A lower bound worked in full for HBB, (3e, 4o)

The model geometry is Cs, with these bond lengths in Å: B1–B2 1.65; B2–H 1.20. Angle: H–B2–B1 146°. H is the Coulomb Hamiltonian of 3 electrons in the 4 natural orbitals of a ²A″ CASSCF/cc-pVDZ solution, with 4 inner orbitals (4 a′) kept full.

Orbitals (Cs labels; main atomic weights):
1 (a′): nonbonding; B1 2p 40%, B1 2s 31%
2 (a″): π(B1–B2); B1 2p 57%, B2 2p 43%
3 (a′): nonbonding; B2 2p 56%, B1 2p 31%
4 (a″): π*(B1–B2); B2 2p 54%, B1 2p 43%

With E_pq = Σ_σ a†_pσ a_qσ, and leaving out the constant energy of the nuclei and inner orbitals, H = Σ h_pq E_pq + ½ Σ (pq|rs)(E_pq E_rs − δ_qr E_ps). The integrals below, rounded to whole millihartrees (mEh), define this finite model, whose lower bounds say nothing about the continuum. Those not related to them by permutation symmetry are zero.
h₁₁ = −1021, h₂₂ = −960, h₃₃ = −889, h₄₄ = −750, h₁₃ = 81, h₂₄ = −60
(11|11) = 394, (22|22) = 369, (33|33) = 387, (44|44) = 371, (11|22) = 332, (11|33) = 359, (11|44) = 347, (22|33) = 334, (22|44) = 357, (33|44) = 349
(12|12) = 24, (13|13) = 112, (14|14) = 45, (23|23) = 13, (24|24) = 100, (34|34) = 21
(11|13) = −57, (11|24) = 47, (12|14) = 15, (12|23) = −2, (12|34) = −18, (13|22) = −9, (13|24) = −79, (13|33) = 9, (13|44) = −12, (14|23) = −15, (14|34) = −7, (22|24) = 11, (23|34) = −1, (24|33) = −10, (24|44) = 4

Enclose its lowest doublet energy E by a trial state and a certificate short enough to check.

Energy bounds are rounded outwards (lower ones down, upper ones up), and floors on eigenvalues and the certificate's constant are rounded down. Gaps come from the printed energies.

The determinant Φ with occupations |2100⟩ has E₀ = 2h₁₁ + h₂₂ + (11|11) + 2(11|22) − (12|12) = −1968. These orthogonal functions have its spin:
E₃₁²Φ/2, with coupling to Φ (13|13) = 112, lies −2h₁₁ + 2h₃₃ − (11|11) + (33|33) − 2(11|22) + 2(22|33) + (12|12) − (23|23) = 272 above it
E₃₁E₄₂Φ, with squared norm 2 and coupling to Φ 2(13|24) − (14|23) = −143
E₄₁²Φ/2, with coupling to Φ (14|14) = 45
E₄₂Φ, with coupling to Φ h₂₄ + 2(11|24) − (12|14) = 19
E₂₁E₄₁Φ, with coupling to Φ (12|14) = 15
On Φ and these, H − E₀ has the lower triangle [0; 112, 272; −143, −140, 884; 45, 21, 33, 493; 19, 0, 31, −15, 219; 15, −1, 4, −45, −24, 281]. The coefficients 1, −0.29, 0.11, −0.09, −0.09, −0.06 give E ≤ −1968 − 61.7044/1.1281 ≤ −2022.69. Full CI, which is numerically exact, gives E ≤ −2027.251, so the correlation energy E₀ − E is 59.251 mEh.

On 3 electrons, H is a sum over pairs of K = (h + h′)/2 + v, where h and h′ act on the pair's two electrons and v is their repulsion. A doublet has on average 1.5 singlet and 1.5 triplet pairs. Each costs at least K's lowest eigenvalue for its spin (the D condition). The normalized pair 11 has 2×(−1021)/2 + 394 = −627.0, and 12 has (−1021 − 960)/2 + 332 ± 24. Here are K's blocks, as rounded lower triangles, each with a floor on its eigenvalues that was proved by exact elimination.
Singlet 11, 13, 22, 24, 33, 44: [−627.0; −23.3, −484.0; 24.0, −2.8, −591.0; 21.2, −33.0, −26.9, −398.0; 112.0, 70.0, 13.0, −1.4, −502.0; 45.0, −9.9, 100.0, −36.8, 21.0, −379.0] ≥ −709.8
Singlet 12, 14, 23, 34: [−634.5; 32.0, −493.5; 29.5, −97.0, −577.5; −94.0, 21.5, −41.0, −449.5] ≥ −694.7
Triplet 12, 14, 23, 34: [−682.5; 2.0, −583.5; −33.5, 61.0, −603.5; −64.0, 35.5, 39.0, −491.5] ≥ −712.2
Triplet 13, 24: [−708.0; −3.0, −598.0] ≥ −708.1
So E ≥ −1.5×709.8 − 1.5×712.2 = −2133.0, a gap of 178% of the correlation energy.

Holes give the Q condition. The full shell has the Fock elements F₁₁ = −1021 + 394 + 2×332 − 24 + 2×359 − 112 + 2×347 − 45 = 1268, F₂₂ = −960 + 369 + 2×332 − 24 + 2×334 − 13 + 2×357 − 100 = 1318, F₃₃ = −889 + 387 + 2×359 − 112 + 2×334 − 13 + 2×349 − 21 = 1436, F₄₄ = −750 + 371 + 2×347 − 45 + 2×357 − 100 + 2×349 − 21 = 1561 and F₂₄ = 15, and the energy tr(h + F) = 1963. Its 5 holes have −F for h and the same repulsion, and form 4 singlet and 6 triplet pairs.
Singlet 11, 13, 22, 24, 33, 44: [−240.0; −80.6, −205.0; 24.0, −2.8, −290.0; 21.2, −33.0, 10.3, −262.8; 112.0, 12.7, 13.0, −1.4, −331.0; 45.0, −9.9, 100.0, 0.4, 21.0, −409.5] ≥ −470.0
Singlet 12, 14, 23, 34: [−290.5; 58.3, −315.3; −11.0, −97.0, −341.5; −94.0, −19.0, −14.8, −379.3] ≥ −442.6
Triplet 12, 14, 23, 34: [−338.5; 28.3, −405.3; 7.0, 61.0, −367.5; −64.0, −5.0, 12.8, −421.3] ≥ −458.6
Triplet 13, 24: [−429.0; −3.0, −462.8] ≥ −463.1
So E ≥ 1963 − 4×470.0 − 6×463.1 = −2695.6, a gap of 1128%.

Subtracting squares first does better. Let γ_pq = ⟨E_pq⟩ and Γ_pq,rs = Σ_στ ⟨a†_pσ a†_qτ a_sτ a_rσ⟩ = Γ_qp,sr = Γ_rs,pq in a real state, so that ⟨H⟩ = Σ h_pq γ_pq + ½ Σ (pr|qs) Γ_pq,rs. ‖B‖² is ⟨B†B⟩ summed over any spin components, P†_pq = a†_p↑a†_q↓ + a†_q↑a†_p↓ (one term if p = q), and σ_pq = a†_p σ a_q with Pauli's matrices.
s₁ = ‖P†₁₁ − 0.5P†₁₃ + 0.24P†₃₃ + 0.22P†₂₂‖² = 1.606 − 1.25γ₁₁ − 0.0484γ₂₂ − 0.3076γ₃₃ + 1.24γ₁₃ + 0.5Γ₁₁,₁₁ + 0.25Γ₁₃,₁₃ + 0.25Γ₁₃,₃₁ + 0.0242Γ₂₂,₂₂ + 0.0288Γ₃₃,₃₃ − Γ₁₁,₁₃ + 0.22Γ₁₁,₂₂ + 0.24Γ₁₁,₃₃ − 0.22Γ₁₃,₂₂ − 0.24Γ₁₃,₃₃ + 0.0528Γ₂₂,₃₃
s₂ = ‖E₁₃ − 0.96E₂₄ + 0.49E₃₁ − 0.33E₄₂‖² = 0.2401γ₁₁ + 0.1089γ₂₂ + γ₃₃ + 0.9216γ₄₄ + 1.2401Γ₁₃,₃₁ + 1.0305Γ₂₄,₄₂ + 0.98Γ₁₁,₃₃ − 1.6008Γ₁₂,₃₄ − 2.2434Γ₁₄,₃₂ + 0.6336Γ₂₂,₄₄
s₃ = ‖σ₁₃ + 0.89σ₁₁ − 0.24σ₃₁‖² = 2.5491γ₁₁ + 3γ₃₃ + 5.34γ₁₃ − 2.3763Γ₁₁,₁₁ − 2.1152Γ₁₃,₁₃ − 1.0576Γ₁₃,₃₁ − 4.0584Γ₁₁,₁₃ + 1.44Γ₁₁,₃₃
s₄ = ‖σ₃₄ + 0.41σ₄₃ + 0.36σ₂₃ + 0.09σ₃₂‖² = 0.0243γ₂₂ + 0.8931γ₃₃ + 3γ₄₄ + 0.54γ₂₄ − 0.2754Γ₂₃,₂₃ − 0.1377Γ₂₃,₃₂ − 2.3362Γ₃₄,₃₄ − 1.1681Γ₃₄,₄₃ − 0.1944Γ₂₂,₃₃ − 0.4752Γ₂₃,₃₄ − 0.9504Γ₂₃,₄₃ − 2.3814Γ₂₄,₃₃ − 2.46Γ₃₃,₄₄
s₅ = ‖σ₃₃ + 0.78σ₄₄ − 0.44σ₁₃‖² = 3.5808γ₃₃ + 1.8252γ₄₄ − 0.3872Γ₁₃,₁₃ − 0.1936Γ₁₃,₃₁ − 3Γ₃₃,₃₃ − 1.56Γ₃₄,₃₄ − 3.12Γ₃₄,₄₃ − 1.8252Γ₄₄,₄₄ + 2.64Γ₁₃,₃₃ + 0.6864Γ₁₄,₃₄ + 1.3728Γ₁₄,₄₃

In ⟨H⟩ − 58.4s₁ − 60.6s₂ − 6.1s₃ − 9s₄ − 4.5s₅, these coefficients change:
constant: −1.606×58.4 ≥ −93.8
γ₁₁: −1021 + 1.25×58.4 − 0.2401×60.6 − 2.5491×6.1 ≈ −978.1
γ₂₂: −960 + 0.0484×58.4 − 0.1089×60.6 − 0.0243×9 ≈ −963.99
γ₃₃: −889 + 0.3076×58.4 − 60.6 − 3×6.1 − 0.8931×9 − 3.5808×4.5 ≈ −974.09
γ₄₄: −750 − 0.9216×60.6 − 3×9 − 1.8252×4.5 ≈ −841.06
γ₁₃: 162 − 1.24×58.4 − 5.34×6.1 = 57.01
γ₂₄: −120 − 0.54×9 = −124.86
Γ₁₁,₁₁: 197 − 0.5×58.4 + 2.3763×6.1 ≈ 182.3
Γ₁₃,₁₃: 359 − 0.25×58.4 + 2.1152×6.1 + 0.3872×4.5 ≈ 359.05
Γ₁₃,₃₁: 112 − 0.25×58.4 − 1.2401×60.6 + 1.0576×6.1 + 0.1936×4.5 ≈ 29.57
Γ₂₂,₂₂: 184.5 − 0.0242×58.4 ≈ 183.09
Γ₂₃,₂₃: 334 + 0.2754×9 ≈ 336.48
Γ₂₃,₃₂: 13 + 0.1377×9 ≈ 14.24
Γ₂₄,₄₂: 100 − 1.0305×60.6 ≈ 37.55
Γ₃₃,₃₃: 193.5 − 0.0288×58.4 + 3×4.5 ≈ 205.32
Γ₃₄,₃₄: 349 + 2.3362×9 + 1.56×4.5 ≈ 377.05
Γ₃₄,₄₃: 21 + 1.1681×9 + 3.12×4.5 ≈ 45.55
Γ₄₄,₄₄: 185.5 + 1.8252×4.5 ≈ 193.71
Γ₁₁,₁₃: −114 + 58.4 + 4.0584×6.1 ≈ −30.84
Γ₁₁,₂₂: 24 − 0.22×58.4 ≈ 11.15
Γ₁₁,₃₃: 112 − 0.24×58.4 − 0.98×60.6 − 1.44×6.1 ≈ 29.81
Γ₁₂,₃₄: −158 + 1.6008×60.6 ≈ −60.99
Γ₁₃,₂₂: −4 + 0.22×58.4 ≈ 8.85
Γ₁₃,₃₃: 18 + 0.24×58.4 − 2.64×4.5 ≈ 20.14
Γ₁₄,₃₂: −158 + 2.2434×60.6 ≈ −22.05
Γ₁₄,₃₄: −24 − 0.6864×4.5 ≈ −27.09
Γ₁₄,₄₃: −14 − 1.3728×4.5 ≈ −20.18
Γ₂₂,₃₃: 13 − 0.0528×58.4 + 0.1944×9 ≈ 11.67
Γ₂₂,₄₄: 100 − 0.6336×60.6 ≈ 61.6
Γ₂₃,₃₄: −2 + 0.4752×9 ≈ 2.28
Γ₂₃,₄₃: −20 + 0.9504×9 ≈ −11.45
Γ₂₄,₃₃: −2 + 2.3814×9 ≈ 19.43
Γ₃₃,₄₄: 21 + 2.46×9 = 43.14
Sharing each, unrounded, among its equal moments gives new integrals, and a new K.
Singlet 11, 13, 22, 24, 33, 44: [−613.51; −1.65, −587.48; 11.15, 6.26, −597.82; 21.21, −33.00, −28.59, −507.98; 29.81, 34.39, 11.67, 13.74, −563.45; 45.00, −9.90, 61.60, −38.49, 43.14, −453.64] ≥ −635.61
Singlet 12, 14, 23, 34: [−615.05; 30.79, −517.58; 3.25, −29.02, −618.32; −45.50, −9.38, −35.80, −484.98] ≥ −635.51
Triplet 12, 14, 23, 34: [−663.05; 0.79, −607.58; −7.25, −6.98, −646.80; −15.50, 10.80, 38.08, −576.08] ≥ −665.89
Triplet 13, 24: [−646.62; −3.00, −583.08] ≥ −646.77
So E ≥ −93.8 − 1.5×635.61 − 1.5×665.89 = −2046.05, a gap of 32%, and with the short trial state −2046.05 ≤ E ≤ −2022.69.

What each square buys, with the weights optimized afresh each time:
square | E ≥ with those up to it | E ≥ with all but it
s₁ | −2106.9 | −2087.1
s₂ | −2064.0 | −2094.0
s₃ | −2050.0 | −2062.2
s₄ | −2048.1 | −2049.6
s₅ | −2045.9 | −2048.1

A semidefinite program over all squares of aa, a†a† and a†a (DQG) certifies −2033.32 (a gap of 10%, in 0.02 s). Adding T1 and T2′, the sums of two squares of cubic operators whose three-electron terms cancel, gives −2027.596 (a gap of 0.58%, in 0.08 s).